14 s and d bosons between the U(5) and SU(3) limits: the lowest L = 2 level

In the interacting boson model of a nucleus, 14 bosons occupy one s and five d states. With n_d the number of d bosons, d̃_m = (−1)^m d_(−m) and T_k = [d† × d̃] coupled to rank k,
H = 11 n_d − Q·Q, Q = d†s + s†d̃ − (√7/2) T₂,
in units of the quadrupole strength. Bound E, the lowest energy with angular momentum L = 2.

After allowing for any numerical error, bounds are rounded outwards (lower ones down, upper ones up), and gaps come from the printed numbers. In the pair matrices, diagonal elements are rounded down, and the others away from zero.

Q is a generator of SU(3), and Q·Q = C/2 − 3L(L + 1)/8, with the Casimir C = λ² + μ² + λμ + 3λ + 3μ. So at L = 2, H = f − 0.5 C, with f = 11 n_d + 2.25, and E is at least the sum of the parts' minima. This L needs n_d ≥ 1, so f ≥ 13.25. With C ≤ 28·31 (at λ = 28, μ = 0), E ≥ 13.25 − 434 ≥ −420.75.

H is also a sum over 91 pairs, once one-body terms are shared among 13 partners. On the pair states (s², d²) of spin 0, (sd, d²) of spin 2 and d² of spin 4, the pair Hamiltonian, rounded so that its lowest eigenvalues can only fall, is [−0.7693, −4.4722; −4.4722, −2.2308], [−1.75, 3.7417; 3.7417, 2.0192] and 0.2692, with lowest eigenvalues ≥ −6.0316, −4.055 and 0.2692. So E ≥ 91·(−6.0316) ≥ −548.88. Fixing ⟨L·L⟩ = 6 gives −342.63. That optimum is no state, since its unrounded moments give ⟨|d†s − s†d̃|²⟩ ≈ −228 and ⟨T₃·T₃⟩ ≈ −42.

Squares of one-body operators can't be negative, so they can be subtracted from H first, as can any multiple of L·L − 6, which vanishes in this sector. The best choice, rounded, is O₁†·O₁ + 0.4493 (L·L − 6), with O₁ = −0.12 d†s + 0.164 s†d̃ + 0.03 (√7/2) T₂. The pair matrices become [−0.7507, −4.3842; −4.3842, 2.7681], [−1.9768, 3.7392; 3.7392, 4.3262] and −3.7156, with lowest eigenvalues ≥ −3.7154, −3.7155 and −3.7156. So E ≥ 91·(−3.7156) ≥ −338.12. Unrounded, the bound is −338.11. Reoptimized, it falls to −338.51 without the squares of rank 2, while any other one kind can be left out to these digits.

The lowest L = 2 states of the three symmetry limits, and diagonalization (564 states), give upper bounds. The relaxations' moments are uncertified.
source | bound on E | ⟨n_d⟩ | ⟨n_d²⟩ | ⟨Q·Q⟩
U(5) vibrator | ≤ −82.74 | 1.00 | 1.00 | 93.75
O(6) γ-soft rotor | ≤ −215.16 | 6.20 | 42.23 | 283.36
SU(3) rotor | ≤ −332.47 | 9.02 | 84.75 | 431.75
diagonalization | ≤ −337.64 | 8.06 | 68.62 | 426.35
with squares (30 ms) | ≥ −338.11 | 7.98 | 71.46 | 425.86
pairs and L·L (20 ms) | ≥ −342.63 | 7.14 | 99.98 | 421.17
So −338.11 ≤ E ≤ −337.64, with the lower bound from the unrounded squares, which aren't printed. Relative to the quadrupole energy 426.35, the gaps are 19% for the separate Casimirs, 1.2% for pairs with ⟨L·L⟩ fixed and 0.11% with squares.

Two lower bounds and the upper bound, for even L up to 8:
L | Casimirs | with squares | E ≤
0 | −434.00 | −340.80 | −340.37
2 | −420.75 | −338.11 | −337.64
4 | −404.50 | −331.82 | −331.28
6 | −385.25 | −321.93 | −321.29
8 | −363.00 | −308.45 | −307.68
E(2) − E(0) lies between 2.26 and 3.16, and the ratio [E(4) − E(0)]/[E(2) − E(0)] between 2.84 and 4.03, which excludes a harmonic vibrator's 2.